A two-electron ZnO quantum dot in a magnetic field

Two electrons move in a continuous plane with ħω₀ = 0.5 meV of parabolic confinement and a perpendicular field of 0.6 T. ZnO is modelled by one band with m* = 0.3, dielectric constant 8.5 and |g*| = 2, taking 1 hartree = 27211.4 meV and μ_B = 0.057884 meV/T as exact. Is the ground state a singlet or a triplet?

Bounds on ε, on energies and on the fields at which levels change order are rounded outwards (lower ones down, upper ones up). Percentages come from the printed bounds.

In meV, ½ħω_c = 0.057884 × 0.6/0.3 = 0.1157680, ħω = √(0.5² + 0.1157680²) = 0.5132273, and the effective hartree is 27211.4 × 0.3/8.5² = 112.9885. So the relative motion is p² + r²/4 + λ/r with λ = √(112.9885/0.5132273) = 14.83755. If λ/r raises its lowest level of angular momentum m by ε, the energy is 0.5132273(2 + m + ε) − 0.1157680m, less 2 × 0.057884 × 0.6 = 0.0694608 for the triplets of odd m. Only m ≥ 0 can win.

In the free state, Bazley gives ε ≥ min(λ/⟨r⟩, 2), and first order ε ≤ λ⟨r⟩/(2m + 1). The tangent 1/r ≥ 3/2a − r²/2a³ leaves an oscillator.
m | ⟨r⟩ | Bazley | a | tangent | first order
0 | √(π/2) | 2.000 | 3.2 | 6.9551 + 1(√0.0944 − 1), so 6.262 | 18.597
1 | (3/2)√(π/2) | 2.000 | 3.3 | 6.7443 + 2(√0.1742 − 1), so 5.579 | 9.299
2 | (15/8)√(π/2) | 2.000 | 3.4 | 6.5460 + 3(√0.2450 − 1), so 5.030 | 6.974
3 | (35/16)√(π/2) | 2.000 | 3.6 | 6.1823 + 4(√0.3640 − 1), so 4.595 | 5.812

Now let f be that state times n powers of r. Rayleigh–Ritz gives upper bounds, and the inner projection λ/r ≥ λ|g⟩⟨g|r|g⟩⁻¹⟨g|, on the functions g = (free Hamiltonian − energy)f, gives lower ones.
m | at λ = 0 | simple bounds | n = 8
0 | 1.026 | [4.240, 10.571] | [4.64391, 4.64392]
1 | 1.354 | [4.217, 6.127] | [4.51506, 4.51507]
2 | 1.821 | [4.402, 5.401] | [4.62753, 4.62754]
3 | 2.149 | [4.507, 5.133] | [4.68125, 4.68126]
The tangent at a = 3.8 puts m = 4 above 4.725 even with the Zeeman term, and rises by about 0.23 for each further m. So the ground state is the m = 1 triplet, with the m = 2 singlet 0.11246 to 0.11248 meV higher. Of the listed m, the simple bounds would leave m = 0, 1, 2 and 3 open.

The first five m have these energies at other fields, where a higher m may lie lower.
B (T) | ħω | λ | m = 0 | m = 1 | m = 2 | m = 3 | m = 4
0 | √(0.25 + 0²) = 0.5000 | 15.03 | [4.555, 4.556] | [4.610, 4.611] | [4.763, 4.764] | [4.994, 4.995] | [5.283, 5.284]
0.15 | √(0.25 + 0.02894²) = 0.5008 | 15.02 | [4.561, 4.562] | [4.569, 4.570] | [4.711, 4.712] | [4.897, 4.898] | [5.174, 5.175]
0.3 | √(0.25 + 0.05788²) = 0.5033 | 14.98 | [4.578, 4.579] | [4.540, 4.541] | [4.671, 4.672] | [4.812, 4.813] | [5.080, 5.081]
0.9 | √(0.25 + 0.1737²) = 0.5293 | 14.61 | [4.750, 4.751] | [4.531, 4.532] | [4.627, 4.628] | [4.597, 4.598] | [4.837, 4.838]
1.2 | √(0.25 + 0.2315²) = 0.5510 | 14.32 | [4.892, 4.893] | [4.584, 4.585] | [4.666, 4.667] | [4.556, 4.557] | [4.788, 4.789]
1.8 | √(0.25 + 0.3473²) = 0.6088 | 13.62 | [5.266, 5.267] | [4.781, 4.782] | [4.840, 4.841] | [4.580, 4.581] | [4.807, 4.808]

These selected pairs of levels provably change order:
m | n | between (T) | width/upper end | time
0 and 1 | 2 | not resolved | – | –
0 and 1 | 3 | not resolved | – | –
0 and 1 | 4 | not resolved | – | –
0 and 1 | 6 | 0.17666 and 0.17699 | 0.19% | 0.27 s
0 and 1 | 8 | 0.17688 and 0.17689 | 0.0057% | 0.20 s
1 and 3 | 8 | 1.10966 and 1.10967 | 0.00090% | 0.21 s